Three-index conditions on a few orbitals: triplet BAs at 3.7 Å, (6e, 7o)

The bond is stretched from 1.85 to 3.7 Å. H is the Coulomb Hamiltonian of 6 electrons in the 7 natural orbitals of a ³A₂ CASSCF/cc-pVDZ solution, with 16 inner orbitals (9 a₁, 1 a₂, 3 b₁, 3 b₂) kept full. This finite model is defined by its integrals in double precision, and its lower bounds say nothing about the continuum.

Orbitals (C2v labels; main atomic weights):
1 (a₁): B 2sσ
2 (a₁): σ; As 4p 54%, B 2p 46%
3 (b₁), 4 (b₂): As 4pπ
5 (a₁): σ*; B 2p 54%, As 4p 46%
6 (b₁), 7 (b₂): B 2pπ

The determinant Φ with occupations |2211000⟩ and unpaired spins up lies at −2258.6003 hartree. E is H's lowest triplet eigenvalue, in millihartree (mEh) from there, and −E will be called the correlation energy. On which orbitals must T1 and T2′ be imposed to mend the DQG lower bound?

Energy bounds are rounded outwards (lower ones down, upper ones up). The gaps and percentages that follow come from the printed numbers.

⟨H⟩ is linear in the one- and two-electron density matrices (the moments), so its minimum under conditions that every state obeys is a lower bound, here certified in interval arithmetic. The minimizing moments are called the optimum. With annihilators a, occupations n = a†a and their total N, ⟨B†B⟩ ≥ 0 for any linear combination B of monomials aa (D), a†a† (Q) or a†a (G). For aaa (T1) or a†aa (T2), the three-electron terms cancel in ⟨B†B + BB†⟩ ≥ 0. T2′ is ⟨B†B + CC†⟩ ≥ 0, where C is of type a†aa and B adds single annihilators to it. With S_z = S = 1, the sum rules are ⟨X(N↑ − 4)⟩ = ⟨X(N↓ − 2)⟩ = ⟨XS₊⟩ = 0 for X = 1 or a†a.

Full CI (148 ³A₂ functions) gives a state Ψ with the leading weights |2211000⟩ 0.534, |2111100⟩ 0.219, |2011200⟩ 0.191, |0211020⟩ 0.015, |0211002⟩ 0.015, |0111120⟩ 0.0062 and occupations 1.891, 1.363, 1.000, 1.000, 0.636, 0.055, 0.055. With such a weight, Φ may lie well above the Hartree–Fock determinant, which would make relative gaps look smaller. Ψ proves E ≤ −129.5770 and is numerically exact, so a lower bound's gap to that is its own slack. DQG gives E ≥ −139.44 in 0.2 s, a gap of 9.863 mEh, or 7.6% of the correlation energy.

Restricted to k orbitals, T1 and T2′ are matrices with one row for each operator, or C(2k,3) + 2k C(2k,2) + 2k rows. The DQG optimum, with (uncertified) occupations 1.820, 1.322, 1.003, 1.003, 0.597, 0.128, 0.128, violates them by over 10⁻⁵ on 16 of the 21 pairs, 35 of the 35 triples and 35 of the 35 quadruples of orbitals. An eigenvalue is the least value of a condition's mean square over B with coefficients of norm 1. Each line below adds the conditions on one of the most violated sets to DQG, or on all sets of a size at once, as separate matrices.
orbitals | rows | lowest eigenvalue | E ≥ | DQG gap closed
{1,5} | 32 | −0.015 | −139.19 | 2.5%
{1,2} | 32 | −0.011 | −139.35 | 0.9%
{1,2,5} | 116 | −0.056 | −136.43 | 31%
{1,5,6} | 116 | −0.016 | −139.07 | 3.8%
{1,5,7} | 116 | −0.016 | −139.07 | 3.8%
{1,2,3,5} | 288 | −0.058 | −136.04 | 34%
{1,2,4,5} | 288 | −0.058 | −136.04 | 34%
{1,2,5,6} | 288 | −0.056 | −134.45 | 51%
{1,2,5,7} | 288 | −0.056 | −134.45 | 51%
all pairs | 672 | – | −138.36 | 11%
all triples | 4060 | – | −132.99 | 65%

Now grow the best of those quadruples, 1 [B 2sσ], 2 [σ], 5 [σ*] and 6 [B 2pπ], by adding each time the orbital that exposes the lowest eigenvalue. The DQG optimum violates T1 on the set. Take B₁ = a₆↓a₅↑a₁↓ and B₂ = a₆↓a₂↓a₁↑ (braces are anticommutators).
rounded mean of | Ψ | DQG
{B₁†, B₁} = n₁↓n₅↑n₆↓ + (1−n₁↓)(1−n₅↑)(1−n₆↓) = 1 − n₁↓ − n₅↑ − n₆↓ + n₁↓n₅↑ + n₁↓n₆↓ + n₅↑n₆↓ | 0.017 | 0.011
{B₂†, B₂} = n₁↑n₂↓n₆↓ + (1−n₁↑)(1−n₂↓)(1−n₆↓) | 0.011 | 0.009
{B₁†, B₂} = [n₆↓ + (1−n₆↓)]a†₁↓a†₅↑a₂↓a₁↑ = a†₁↓a†₅↑a₂↓a₁↑ | 0.000 | 0.022
In the last column the cross term's size exceeds the Cauchy–Schwarz limit √(0.011×0.009) = 0.010. For B = B₁ − B₂, ⟨B†B + BB†⟩ = 0.011 + 0.009 − 2×0.022 = −0.024, against 0.028 in Ψ.
The DQG optimum violates T2′ on the set. Take B₁ = n₁↑a₅↑, B₂ = n₁↓a₅↑ and B₃ = a†₁↓a₂↓a₁↑.
rounded mean of | Ψ | DQG
{B₁†, B₁} = n₁↑n₅↑ + n₁↑(1−n₅↑) = n₁↑ | 0.945 | 0.911
{B₂†, B₂} = n₁↓n₅↑ + n₁↓(1−n₅↑) | 0.945 | 0.908
{B₃†, B₃} = n₁↑(1−n₁↓)n₂↓ + (1−n₁↑)n₁↓(1−n₂↓) | 0.002 | −0.006
{B₁†, B₂} = n₁↑n₁↓n₅↑ + n₁↑n₁↓(1−n₅↑) = n₁↑n₁↓ | 0.944 | 0.906
{B₁†, B₃} = −a†₁↓a₂↓a₁↑a†₁↑a†₅↑a₁↑ = a†₁↓a†₅↑a₂↓a₁↑ | 0.000 | 0.022
{B₂†, B₃} = −a†₁↓a†₅↑a₁↓a†₁↓a₂↓a₁↑ = −a†₁↓a†₅↑a₂↓a₁↑ | 0.000 | −0.022
The last column's −0.006 for B₃ is already impossible, and the cross terms make it worse. For B = B₁ − B₂ − B₃, ⟨B†B + BB†⟩ = 0.911 + 0.908 − 0.006 − 2×0.906 − 2×0.022 − 2×0.022 = −0.087, against 0.004 in Ψ. With 288 rows on {1,2,5,6} (0.3 s), E ≥ −134.45: 51% of the DQG gap is closed.

Adding orbital 3, 4 or 7 would expose an eigenvalue of −0.015, −0.011 or −0.026, so 7 [B 2pπ] is next. The previous optimum violates T1 on the enlarged set. Take B₁ = a₆↓a₆↑a₁↓ and B₂ = a₇↓a₇↑a₁↓.
rounded mean of | Ψ | optimum
{B₁†, B₁} = n₁↓n₆↑n₆↓ + (1−n₁↓)(1−n₆↑)(1−n₆↓) = 1 − n₁↓ − n₆↑ − n₆↓ + n₁↓n₆↑ + n₁↓n₆↓ + n₆↑n₆↓ | 0.028 | 0.031
{B₂†, B₂} = n₁↓n₇↑n₇↓ + (1−n₁↓)(1−n₇↑)(1−n₇↓) | 0.028 | 0.007
{B₁†, B₂} = [n₁↓ + (1−n₁↓)]a†₆↑a†₆↓a₇↓a₇↑ = a†₆↑a†₆↓a₇↓a₇↑ | 0.028 | 0.032
In the last column the cross term's size exceeds the Cauchy–Schwarz limit √(0.031×0.007) = 0.015. For B = B₁ − B₂, ⟨B†B + BB†⟩ = 0.031 + 0.007 − 2×0.032 = −0.026, against 0.000 in Ψ.
The previous optimum violates T2′ on the enlarged set. For B = a†₁↑a₇↑a₁↓, {B†, B} = (1−n₁↑)n₁↓n₇↑ + n₁↑(1−n₁↓)(1−n₇↑) = n₁↑ − n₁↑n₁↓ − n₁↑n₇↑ + n₁↓n₇↑ has the mean 0.001 in Ψ, but −0.007 in that optimum. With 580 rows on {1,2,5,6,7} (0.5 s), E ≥ −132.08: 75% of the DQG gap is closed.

Adding orbital 3 or 4 would expose an eigenvalue of −0.013 or −0.013, so 3 [As 4pπ] is next. The previous optimum violates T1 on the enlarged set. For B = a₆↑a₃↓a₃↑, {B†, B} = n₃↑n₃↓n₆↑ + (1−n₃↑)(1−n₃↓)(1−n₆↑) = 1 − n₃↑ − n₃↓ − n₆↑ + n₃↑n₃↓ + n₃↑n₆↑ + n₃↓n₆↑ has the rounded mean 0.000 in Ψ, but −0.005 in that optimum.
The previous optimum violates T2′ on the enlarged set. For B = a†₁↓a₃↓a₃↑, {B†, B} = (1−n₁↓)n₃↑n₃↓ + n₁↓(1−n₃↑)(1−n₃↓) = n₁↓ − n₁↓n₃↑ − n₁↓n₃↓ + n₃↑n₃↓ has the rounded mean 0.000 in Ψ, but −0.004 in that optimum. With 1,024 rows on {1,2,3,5,6,7} (1.0 s), E ≥ −131.61: 79% of the DQG gap is closed.

Orbital 4 [As 4pπ] comes last. With 1,652 rows on {1,2,3,4,5,6,7} (2.6 s), E ≥ −129.7092: 99% of the DQG gap is closed, and 0.1322 mEh (0.10% of the correlation energy) is left.

Leaving one orbital out loses part of the full gain, from DQG to T1 and T2′ on all orbitals:
orbital | occupation in Ψ | E ≥ | share of the full gain lost
1 [B 2sσ] | 1.891 | −137.84 | 84%
2 [σ] | 1.363 | −137.48 | 80%
3 [As 4pπ] | 1.000 | −131.61 | 20%
4 [As 4pπ] | 1.000 | −131.61 | 20%
5 [σ*] | 0.636 | −137.27 | 78%
6 [B 2pπ] | 0.055 | −132.82 | 32%
7 [B 2pπ] | 0.055 | −132.82 | 32%

So 4 of the 7 orbitals, with 17% of the rows, bring 51% of what all 7 gain.